Is the CCSD density matrix that of any state? Phosphole (C₄H₅P) with P–H3 at 2.8 Å, (10e, 9o)

The model geometry is Cs, with these bond lengths in Å: C1–C2, C3–C4 1.35; C1–C4 1.44; C2–P, C3–P 1.80; C1–H1, C4–H5 1.08; C2–H2, C3–H4 1.08; P–H3 1.40. Angles: C3–P–C2 89°, H3–P–C2 97°, H2–C2–P 123°, H1–C1–C2 124°. Dihedrals: C3–P–C2–C1 7°, H2–C2–P–C3 −179°, H1–C1–C2–P 176°, H3–P–C2–C1 about 104°. From there P–H3 is set to 2.8 Å, the pieces moving rigidly. H is the Coulomb Hamiltonian of 10 electrons in the 9 natural orbitals of a ¹A′ CASSCF/6-31G solution, with 17 inner orbitals (10 a′, 7 a″) kept full. This finite model is defined by its integrals in double precision, and its lower bounds say nothing about the continuum.

Orbitals (Cs labels; main atomic weights):
1 (a′): on P; P 3s 60%, P 3p 33%
2 (a′): σ(C1–C4); C1/C4 2p 76%, C1/C4 2s 22%
3 (a′): π(C–C); C1/C4 2p 54%, C2/C3 2p 37%
4 (a″): π(C1–C2, C3–C4); C2/C3 2p 68%, C1/C4 2p 31%
5 (a′): σ(P–H3); H3 1s 49%, P 3p 38%
6 (a′): σ*(P–H3); H3 1s 49%, P 3p 36%
7 (a′): π*(C–C, C–P); C2/C3 2p 59%, C1/C4 2p 23%
8 (a″): π*(C–C); C1/C4 2p 68%, C2/C3 2p 31%
9 (a″): σ*(C1–C4); C1/C4 2p 59%, C1/C4 2s 37%

The determinant Φ with occupations |222220000⟩ lies at −494.7924 hartree. E is H's lowest singlet eigenvalue, in millihartree (mEh) from there, and −E will be called the correlation energy. Which positivity conditions do the CCSD moments break, and does that take the CCSD energy below E?

Energy bounds are rounded outwards (lower ones down, upper ones up), and the Hartree–Fock, MP2, CCSD and CCSD(T) energies towards E. The bounds' gaps, and the percentages that follow, come from the printed numbers.

⟨H⟩ is linear in the one- and two-electron density matrices (the moments), so its minimum under conditions that every state obeys is a lower bound, here certified in interval arithmetic. The minimizing moments are called the optimum. With annihilators a, occupations n = a†a and their total N, ⟨B†B⟩ ≥ 0 for any linear combination B of monomials aa (D), a†a† (Q) or a†a (G). For aaa (T1) or a†aa (T2), the three-electron terms cancel in ⟨B†B + BB†⟩ ≥ 0. The moments are spin-invariant, and obey the sum rules ⟨X(N − 10)⟩ = ⟨XS_z⟩ = 0 for X = 1 or a†a.

Full CI (2,688 ¹A′ functions) gives a state Ψ with the leading weights |222220000⟩ 0.673, |222202000⟩ 0.214, |221120110⟩ 0.018, |222020200⟩ 0.016, |221211100⟩ 0.0082, |222021100⟩ 0.0079. Ψ proves E ≤ −170.790 and is numerically exact, so a lower bound's gap to that is its own slack. MP2, CCSD (iterated from the CISD amplitudes) and CCSD(T) are floating-point values for the same H, on the restricted Hartree–Fock solution that Φ relaxes to. Its HOMO–LUMO gap is 0.27 hartree. In mEh from Φ, it lies at −1.148, MP2 at −93.878, CCSD at −166.680 and CCSD(T) at −170.086.

The CCSD moments are symmetrized matrix elements between its left (Λ) and right states. They obey the sum rules and give its energy, but since the two states differ, squares need not be positive. Like the optima, they are uncertified. In this selection, n with no arrow counts both spins, and S is an orbital's spin.
rounded mean of | Ψ | CCSD | DQG+T1+T2 | DQG
n₁ | 1.997 | 1.998 | 1.997 | 1.993
n₂ | 1.982 | 1.983 | 1.981 | 1.975
n₃ | 1.932 | 1.935 | 1.931 | 1.927
n₄ | 1.879 | 1.890 | 1.874 | 1.840
n₅ | 1.508 | 1.529 | 1.504 | 1.500
n₆ | 0.508 | 0.482 | 0.514 | 0.545
n₇ | 0.106 | 0.102 | 0.108 | 0.116
n₈ | 0.070 | 0.065 | 0.072 | 0.079
n₉ | 0.018 | 0.017 | 0.018 | 0.024
a†₆↑a†₆↓a₅↓a₅↑ | −0.410 | −0.406 | −0.410 | −0.406
a†₇↑a†₇↓a₄↓a₄↑ | −0.144 | −0.142 | −0.146 | −0.160
a†₉↑a†₉↓a₂↓a₂↑ | −0.076 | −0.076 | −0.076 | −0.081
S₃·S₄ | −0.022 | −0.022 | −0.022 | −0.024
S₇·S₈ | −0.017 | −0.018 | −0.017 | −0.006

An eigenvalue is the least value of a condition's mean square over B with coefficients of norm 1. For the CCSD moments:
condition | eigenvalue | its operator B
D | −0.0017 | 0.57 a₇↓a₇↑ − 0.49 a₇↓a₆↑ + 0.49 a₇↑a₆↓ + 0.36 a₈↓a₈↑ + 0.19 a₆↓a₆↑ + …
Q | −0.00083 | 0.57 a†₃↑a†₅↓ − 0.57 a†₃↓a†₅↑ + 0.36 a†₃↑a†₃↓ + 0.35 a†₅↑a†₅↓ + 0.22 a†₆↑a†₆↓ + …
G | −0.0020 | 0.36 a†₄↑a₈↑ − 0.36 a†₄↓a₈↓ + 0.35 a†₅↑a₇↑ − 0.35 a†₅↓a₇↓ − 0.33 a†₃↑a₇↑ + …
T1 | −0.0019 | 0.58 a₇↓a₇↑a₁↑ + 0.51 a₇↑a₆↓a₁↑ − 0.50 a₇↓a₆↑a₁↑ + 0.26 a₆↓a₆↑a₁↑ + 0.20 a₅↓a₅↑a₁↑ + …
T2 | −0.0090 | 0.43 a†₆↓a₅↓a₅↑ + 0.42 n₆↓a₆↑ − 0.30 n₅↓a₆↑ − 0.29 n₅↑a₆↑ + 0.23 n₇↓a₆↑ + …

CCSD violates D, for example on orbitals 4 [π(C1–C2, C3–C4)], 5 [σ(P–H3)], 6 [σ*(P–H3)], 7 [π*(C–C, C–P)] and 8 [π*(C–C)]. Take B₁ = a₅↑a₄↑, B₂ = a₈↑a₇↑ and B₃ = a₈↑a₆↑.
rounded mean of | Ψ | CCSD
B₁†B₁ = n₄↑n₅↑ | 0.706701 | 0.709868
B₂†B₂ = n₇↑n₈↑ | 0.002707 | 0.000840
B₃†B₃ = n₆↑n₈↑ | 0.008528 | 0.000426
B₁†B₂ = a†₄↑a†₅↑a₈↑a₇↑ | 0.019180 | 0.016919
B₁†B₃ = a†₄↑a†₅↑a₈↑a₆↑ | −0.010325 | −0.011698
B₂†B₃ = n₈↑a†₇↑a₆↑ | 0.000041 | 0.000095
For B = B₁ − 19B₂ + 25B₃, the last column gives ⟨B†B⟩ = 0.709868 + 361×0.000840 + 625×0.000426 − 38×0.016919 − 50×0.011698 − 950×0.000095 = −0.038714, against 5.729888 in Ψ.

CCSD violates Q, for example on orbitals 3 [π(C–C)], 5 [σ(P–H3)], 6 [σ*(P–H3)] and 7 [π*(C–C, C–P)]. Take B₁ = a†₆↑a†₇↑ and B₂ = a†₃↑a†₅↑.
rounded mean of | Ψ | CCSD
B₁†B₁ = (1−n₆↑)(1−n₇↑) = 1 − n₆↑ − n₇↑ + n₆↑n₇↑ | 0.70542 | 0.70910
B₂†B₂ = (1−n₃↑)(1−n₅↑) = 1 − n₃↑ − n₅↑ + n₃↑n₅↑ | 0.00711 | 0.00080
B₁†B₂ = a₇↑a₆↑a†₃↑a†₅↑ = a†₃↑a†₅↑a₇↑a₆↑ | 0.02321 | 0.02464
In the last column the cross term's size exceeds the Cauchy–Schwarz limit √(0.70910×0.00080) = 0.02382. For B = B₁ − 25B₂, ⟨B†B⟩ = 0.70910 + 625×0.00080 − 50×0.02464 = −0.02290, against 3.98867 in Ψ.

CCSD violates G, for example on orbitals 3 [π(C–C)], 5 [σ(P–H3)], 6 [σ*(P–H3)] and 7 [π*(C–C, C–P)]. Take B₁ = a†₆↑a₅↓, B₂ = a†₆↑a₃↓ and B₃ = a†₅↑a₇↓.
rounded mean of | Ψ | CCSD
B₁†B₁ = n₅↓(1−n₆↑) = n₅↓ − n₅↓n₆↑ | 0.73974 | 0.75259
B₂†B₂ = n₃↓(1−n₆↑) = n₃↓ − n₃↓n₆↑ | 0.72180 | 0.72923
B₃†B₃ = (1−n₅↑)n₇↓ = n₇↓ − n₅↑n₇↓ | 0.01323 | 0.00286
B₁†B₂ = (1 − n₆↑)a†₅↓a₃↓ | 0.00426 | 0.00433
B₁†B₃ = a†₅↓a₆↑a†₅↑a₇↓ = −a†₅↑a†₅↓a₇↓a₆↑ | −0.03814 | −0.04074
B₂†B₃ = a†₃↓a₆↑a†₅↑a₇↓ = a†₃↓a†₅↑a₇↓a₆↑ | −0.02512 | −0.02711
For B = B₁ + B₂ + 21B₃, the last column gives ⟨B†B⟩ = 0.75259 + 0.72923 + 441×0.00286 + 2×0.00433 − 42×0.04074 − 42×0.02711 = −0.09796, against 4.64757 in Ψ.

CCSD violates T1, for example on orbitals 1 [on P], 3 [π(C–C)], 4 [π(C1–C2, C3–C4)], 6 [σ*(P–H3)], 7 [π*(C–C, C–P)] and 8 [π*(C–C)]. Take B₁ = a₄↓a₃↑a₁↑, B₂ = a₄↑a₃↓a₁↑, B₃ = a₈↑a₇↓a₁↑ and B₄ = a₈↑a₆↓a₁↑ (braces are anticommutators).
rounded mean of | Ψ | CCSD
{B₁†, B₁} = n₁↑n₃↑n₄↓ + (1−n₁↑)(1−n₃↑)(1−n₄↓) = 1 − n₁↑ − n₃↑ − n₄↓ + n₁↑n₃↑ + n₁↑n₄↓ + n₃↑n₄↓ | 0.92190 | 0.92641
{B₂†, B₂} = n₁↑n₃↓n₄↑ + (1−n₁↑)(1−n₃↓)(1−n₄↑) | 0.92189 | 0.92641
{B₃†, B₃} = n₁↑n₇↓n₈↑ + (1−n₁↑)(1−n₇↓)(1−n₈↑) | 0.01458 | 0.01314
{B₄†, B₄} = n₁↑n₆↓n₈↑ + (1−n₁↑)(1−n₆↓)(1−n₈↑) | 0.01378 | 0.00574
{B₁†, B₂} = [n₁↑ + (1−n₁↑)]a†₃↑a†₄↓a₄↑a₃↓ = a†₃↑a†₄↓a₄↑a₃↓ | −0.01486 | −0.01440
{B₁†, B₃} = [n₁↑ + (1−n₁↑)]a†₃↑a†₄↓a₈↑a₇↓ = a†₃↑a†₄↓a₈↑a₇↓ | −0.06459 | −0.06550
{B₁†, B₄} = [n₁↑ + (1−n₁↑)]a†₃↑a†₄↓a₈↑a₆↓ = a†₃↑a†₄↓a₈↑a₆↓ | −0.02741 | −0.02608
{B₂†, B₃} = [n₁↑ + (1−n₁↑)]a†₃↓a†₄↑a₈↑a₇↓ = a†₃↓a†₄↑a₈↑a₇↓ | 0.08521 | 0.08569
{B₂†, B₄} = [n₁↑ + (1−n₁↑)]a†₃↓a†₄↑a₈↑a₆↓ = a†₃↓a†₄↑a₈↑a₆↓ | 0.04366 | 0.04034
{B₃†, B₄} = [n₁↑n₈↑ − (1−n₁↑)(1−n₈↑)]a†₇↓a₆↓ = −(1 − n₁↑ − n₈↑)a†₇↓a₆↓ | 0.00673 | 0.00729
For B = 2B₁ − 3B₂ + 39B₃ − 20B₄, the last column gives ⟨B†B + BB†⟩ = 4×0.92641 + 9×0.92641 + 1521×0.01314 + 400×0.00574 + 12×0.01440 − 156×0.06550 + 80×0.02608 − 234×0.08569 + 120×0.04034 − 1560×0.00729 = −0.21659, against 6.76913 in Ψ.

CCSD violates T2, for example on orbitals 1 [on P], 3 [π(C–C)], 5 [σ(P–H3)], 6 [σ*(P–H3)] and 7 [π*(C–C, C–P)]. Take B₁ = a†₆↓a₅↑a₁↑, B₂ = a†₆↓a₃↑a₁↑, B₃ = a†₅↓a₆↑a₁↑ and B₄ = a†₅↓a₇↑a₁↑.
rounded mean of | Ψ | CCSD
{B₁†, B₁} = n₁↑n₅↑(1−n₆↓) + (1−n₁↑)(1−n₅↑)n₆↓ = n₆↓ + n₁↑n₅↑ − n₁↑n₆↓ − n₅↑n₆↓ | 0.73937 | 0.75206
{B₂†, B₂} = n₁↑n₃↑(1−n₆↓) + (1−n₁↑)(1−n₃↑)n₆↓ | 0.72125 | 0.72867
{B₃†, B₃} = n₁↑(1−n₅↓)n₆↑ + (1−n₁↑)n₅↓(1−n₆↑) | 0.24044 | 0.22939
{B₄†, B₄} = n₁↑(1−n₅↓)n₇↑ + (1−n₁↑)n₅↓(1−n₇↑) | 0.01358 | 0.00330
{B₁†, B₂} = [n₁↑(1−n₆↓) − (1−n₁↑)n₆↓]a†₅↑a₃↑ = (n₁↑ − n₆↓)a†₅↑a₃↑ | 0.00425 | 0.00434
{B₁†, B₃} = −[n₁↑ + (1−n₁↑)]a†₅↑a†₅↓a₆↓a₆↑ = −a†₅↑a†₅↓a₆↓a₆↑ | 0.41020 | 0.40616
{B₁†, B₄} = [n₁↑ + (1−n₁↑)]a†₅↑a†₅↓a₇↑a₆↓ = a†₅↑a†₅↓a₇↑a₆↓ | −0.03814 | −0.04074
{B₂†, B₃} = −[n₁↑ + (1−n₁↑)]a†₃↑a†₅↓a₆↓a₆↑ = −a†₃↑a†₅↓a₆↓a₆↑ | 0.01225 | 0.01106
{B₂†, B₄} = [n₁↑ + (1−n₁↑)]a†₃↑a†₅↓a₇↑a₆↓ = a†₃↑a†₅↓a₇↑a₆↓ | −0.02512 | −0.02711
{B₃†, B₄} = [n₁↑(1−n₅↓) − (1−n₁↑)n₅↓]a†₆↑a₇↑ = (n₁↑ − n₅↓)a†₆↑a₇↑ | −0.01636 | −0.02028
For B = 4B₁ + B₂ − 5B₃ + 23B₄, the last column gives ⟨B†B + BB†⟩ = 16×0.75206 + 0.72867 + 25×0.22939 + 529×0.00330 + 8×0.00434 − 40×0.40616 − 184×0.04074 − 10×0.01106 − 46×0.02711 + 230×0.02028 = −0.15902, against 4.83901 in Ψ.

The lower bounds L are:
conditions | L | gap over −E | seconds
DQ | −1149.371 | 573% | 0.3
DQG | −188.559 | 10% | 0.5
DQG+T1 | −177.490 | 3.9% | 1.2
DQG+T1+T2 | −171.748 | 0.56% | 11
Each comes with an identity ⟨H⟩ − L = a sum of squares, which holds for any moments that obey the sum rules. Split by condition, the certificates found give, in mEh:
certificate | moments | D | Q | G | T1 | T2 | rounding | ⟨H⟩ − L
DQ | Ψ | 106.426 | 872.154 | – | – | – | 0.001 | 978.581
DQ | CCSD | 105.849 | 876.842 | – | – | – | 0.000 | 982.691
DQG | Ψ | 4.078 | 2.209 | 11.481 | – | – | 0.001 | 17.769
DQG | CCSD | 4.491 | 2.555 | 14.833 | – | – | 0.000 | 21.879
DQG+T1 | Ψ | 0.164 | 0.359 | 2.334 | 3.843 | – | 0.000 | 6.700
DQG+T1 | CCSD | 0.250 | 0.832 | 4.680 | 5.049 | – | −0.001 | 10.810
DQG+T1+T2 | Ψ | 0.013 | 0.071 | 0.127 | 0.062 | 0.684 | 0.001 | 0.958
DQG+T1+T2 | CCSD | 0.036 | 0.500 | 0.623 | 0.248 | 3.660 | 0.001 | 5.068

CCSD is at least 4.110 mEh above E (about 2.4% of −E), although no state has its moments. CCSD(T) is at least 0.704 mEh above E (about 0.41% of −E). MP2 is at least 76.912 mEh above E (about 45% of −E).